Free energy of the spin-1 Ising antiferromagnet in a field on the triangular lattice

The infinite triangular lattice has a site at each integer (x,y). Bonds join sites that differ by (1,0), (0,1) or (1,−1). Each site has a spin σ = +1, 0 or −1. The Boltzmann weight has a factor (4/5)^(σᵢσⱼ) for each bond and (5/3)^σᵢ for each site. Z sums these weights on a box of N sites with free boundaries. Bound p = lim (ln Z)/N, which is −βf per site.

Bounds are rounded outwards (lower ones down, upper ones up). Gaps and percentages come from the printed numbers, unless stated otherwise.

Give the states +, 0, − independent probabilities (3/7, 9/28, 1/4) on every site. By Gibbs–Bogoliubov, p is at least any state's entropy plus its mean log weight, here 1.0745 + 0.0957 ln(4/5) + (5/28) ln(5/3), so p ≥ 1.1443.

Order the sites by y, then x, and write the weight as a product of one factor W per site, which depends on that site and on a few earlier ones, its shield. Summing over the last site turns its W into a number R(shield), and so on backwards, so each site multiplies Z by between min R and max R. Moving a positive factor from some sites in one W to their translates in another leaves p unchanged, and can make R more even. Site 0 is the origin, and its shield is the first k of 1, 2, … = (−1,0), (1,−1), (0,−1), (2,−1), (3,−1), (−2,0), (4,−1), (−3,0).

With nothing moved, only the sites that interact with site 0 matter.
W = (4/5)^(σ₀σ₁ + σ₀σ₂ + σ₀σ₃) · (5/3)^σ₀. The 27 sums run from R(++0) = 1.0667 + 1 + 0.9375 ≈ 3.004 to R(−−−) = 3.255 + 1 + 0.307 = 4.562.
Hence, rounding outwards, 3.004 ≤ e^p ≤ 4.563, and 1.099 ≤ p ≤ 1.518.

At k = 3, move factors from 1,3 to 0,2; 2,3 to 0,1; 1 to 0; 2 to 0 and 3 to 0.
W = (4/5)^(σ₀σ₁ + σ₀σ₂ + σ₀σ₃) · (5/3)^σ₀ · (36/35)^(σ₀σ₁ + σ₀σ₂ − σ₁σ₃ − σ₂σ₃) · (21/22)^(2σ₀ − σ₁ − σ₂) · (19/20)^(σ₀ − σ₃). The 27 sums run from R(+−0) = 1.443 + 1 + 0.693 = 3.136 to R(++−) = 1.347 + 1.103 + 0.903 = 3.353.
Hence, rounding outwards, 3.135 ≤ e^p ≤ 3.354, and 1.142 ≤ p ≤ 1.211.

Next, arbitrary moved factors are optimized for each side separately, the lower one by a local search. The upper bound is then the Markov entropy decomposition, which replaces the entropy per site by that of a site given its shield. Gaps are relative to Δ = p − 1.0986, the gain over uniformly random states, which is 0.0723 at the midpoint of the best bounds.
k | shield states | p ≥ | p ≤ | gap/Δ | time
3 | 27 | 1.157 | 1.187 | 41% | 0.2 s
4 | 81 | 1.1683 | 1.1734 | 7.1% | 0.2 s
5 | 243 | 1.1688 | 1.1728 | 5.5% | 0.4 s
6 | 729 | 1.17064 | 1.17118 | 0.75% | 0.7 s
7 | 2,187 | 1.17070 | 1.17113 | 0.59% | 3 s
8 | 6,561 | 1.170884 | 1.170931 | 0.065% | 39 s

Adding (−3,0) at k = 8 divides the gap by 9.1, while adding (4,−1) at k = 7 removes 20% of it. The Bethe approximation, 1.1760, lies 7.0% of Δ above the best upper bound. At k = 5, the upper bound is 1.518 with nothing moved, 1.2394 with one-site factors, 1.1734 with pairs and 1.1728 with triples, as with all factors. Leaving one site that doesn't interact with site 0 out of the k = 5 shield raises the unrounded upper bound by these shares of Δ: (2,−1) 19%, (3,−1) 0.88%.

The local distribution that attains the k = 8 upper bound has, uncertified, ⟨σᵢσⱼ⟩ = −0.045 and ⟨σᵢ⟩ = 0.172, against 0.032 and 0.179 in the product state. With the weight (5/3)^(σᵢ) changed to w^(σᵢ), w = 500/303 gives p ≤ 1.169240 and w = 101/60 gives p ≤ 1.172656. As p is convex in ln w, with slope ⟨σᵢ⟩, chords to p ≥ 1.170884 prove 0.165 ≤ ⟨σᵢ⟩ ≤ 0.179, averaged over sites.